Three strictly correlated electrons in a dot of 11 squares

In the continuous plane, the density ρ is constant on unit squares, listed with their lowest corners: A (2,0) 0.6, B (1,1) 0.2, C (2,1) 0.4, D (3,1) 0.6, E (0,2) 0.1, F (1,2) 0.1, G (2,2) 0.2, H (3,2) 0.4, J (1,3) 0.1, K (2,3) 0.2, L (1,4) 0.1. Pairs at distance d repel with w = 1/√(d² + 1). V is the least mean repulsion of any plan, a joint distribution of the 3 positions with density ρ.

Bounds on V are rounded outwards (lower ones down, upper ones up), and the constant κ is rounded up. Gaps come from the printed numbers.

With ∫rρ = (7.8, 5.6) and ∫r²ρ = 36.20, the mean d² of a pair is at most (36.20 − 92.2/3) ≈ 5.47, which would need a fixed centre of mass. As w is falling and convex in d², V ≥ 1.179.

A plan on cell centres becomes a continuous one, with the same distances, when all particles slide together across their cells. This one gives V ≤ 1.415:
probability | cells | d² | repulsion, rounded
0.1 | ABH | 2, 5, 5 | 0.5774 + 0.4082 + 0.4082 = 1.3938
0.1 | ACH | 1, 5, 2 | 0.7071 + 0.4082 + 0.5774 = 1.6927
0.2 | ADG | 2, 4, 2 | 0.5774 + 0.4472 + 0.5774 = 1.6020
0.1 | ADK | 2, 9, 5 | 0.5774 + 0.3162 + 0.4082 = 1.3018
0.1 | AFH | 5, 5, 4 | 0.4082 + 0.4082 + 0.4472 = 1.2636
0.1 | BDK | 4, 5, 5 | 0.4472 + 0.4082 + 0.4082 = 1.2636
0.1 | CDJ | 1, 5, 8 | 0.7071 + 0.4082 + 0.3333 = 1.4486
0.1 | CDL | 1, 10, 13 | 0.7071 + 0.3015 + 0.2673 = 1.2759
0.1 | CEH | 5, 2, 9 | 0.4082 + 0.5774 + 0.3162 = 1.3018

For a lower bound, take any plan and round each coordinate up or down at random, independently and without bias, to a mesh of spacing h. That adds a variance of h²/6 on average, so if w″ ≤ κ the repulsion rises by at most κh²/6 for each pair and axis, or κh² in all. Here w″ peaks at d² = 1.5, and κ = 0.203 suffices. Whatever the plan, each cell's weight goes equally to its corners, giving node occupations m. So for any potential u on the nodes, the rounded plan costs at least the mesh bound, Σmu + min(repulsion − Σu), minimized over all their configurations. For h = 1, with an optimal u rounded:
y = 0, x = 2, 3: m = 0.15, 0.15; u = 0.353, 0.385
y = 1, x = 1, 2, 3, 4: m = 0.05, 0.3, 0.4, 0.15; u = 0.325, 0.588, 0.711, 0.484
y = 2, x = 0, 1, 2, 3, 4: m = 0.025, 0.1, 0.225, 0.4, 0.25; u = 0.132, 0.361, 0.645, 0.771, 0.52
y = 3, x = 0, 1, 2, 3, 4: m = 0.025, 0.075, 0.15, 0.2, 0.1; u = 0.083, 0.256, 0.446, 0.482, 0.328
y = 4, x = 1, 2, 3: m = 0.05, 0.1, 0.05; u = 0.115, 0.224, 0.236
y = 5, x = 1, 2: m = 0.025, 0.025; u = 0, 0.052
Rounded down, Σmu is 1.5419 and the minimum is −0.2903, with particles at (2, 1), (4, 1) and (3, 3).

Finer meshes, with upper bounds from sliding plans across cells of side h (the best of which stands for V in gap/V), give
h | nodes | mesh bound | κh², rounded up | V ≥ | V ≤ | gap/V | time
1 | 21 | 1.251 | 0.203 | 1.048 | 1.415 | 28% | 0.02 s
1/2 | 63 | 1.299 | 0.051 | 1.248 | 1.337 | 6.7% | 0.04 s
1/3 | 127 | 1.309 | 0.023 | 1.286 | 1.327 | 3.1% | 0.2 s
1/4 | 213 | 1.3132 | 0.0127 | 1.3005 | 1.3226 | 1.7% | 0.9 s
1/6 | 451 | 1.3156 | 0.0057 | 1.3099 | 1.3199 | 0.76% | 9 s

Averages over the finest plan (uncertified):
one electron in | the others' centre | nearest neighbour
A, around (2.5, 0.5) | (2.7, 2.4) | 1.7
B, around (1.5, 1.5) | (3.2, 1.9) | 1.8
C, around (2.5, 1.5) | (2.7, 2.2) | 1.5
D, around (3.5, 1.5) | (2.2, 2.1) | 1.6
E, around (0.5, 2.5) | (3.1, 1.7) | 2.6
F, around (1.5, 2.5) | (3.1, 1.4) | 2.0
G, around (2.5, 2.5) | (2.8, 1.2) | 1.7
H, around (3.5, 2.5) | (2.1, 1.4) | 1.6
J, around (1.5, 3.5) | (3.0, 1.4) | 2.4
K, around (2.5, 3.5) | (2.7, 1.1) | 2.1
L, around (1.5, 4.5) | (2.9, 1.4) | 3.0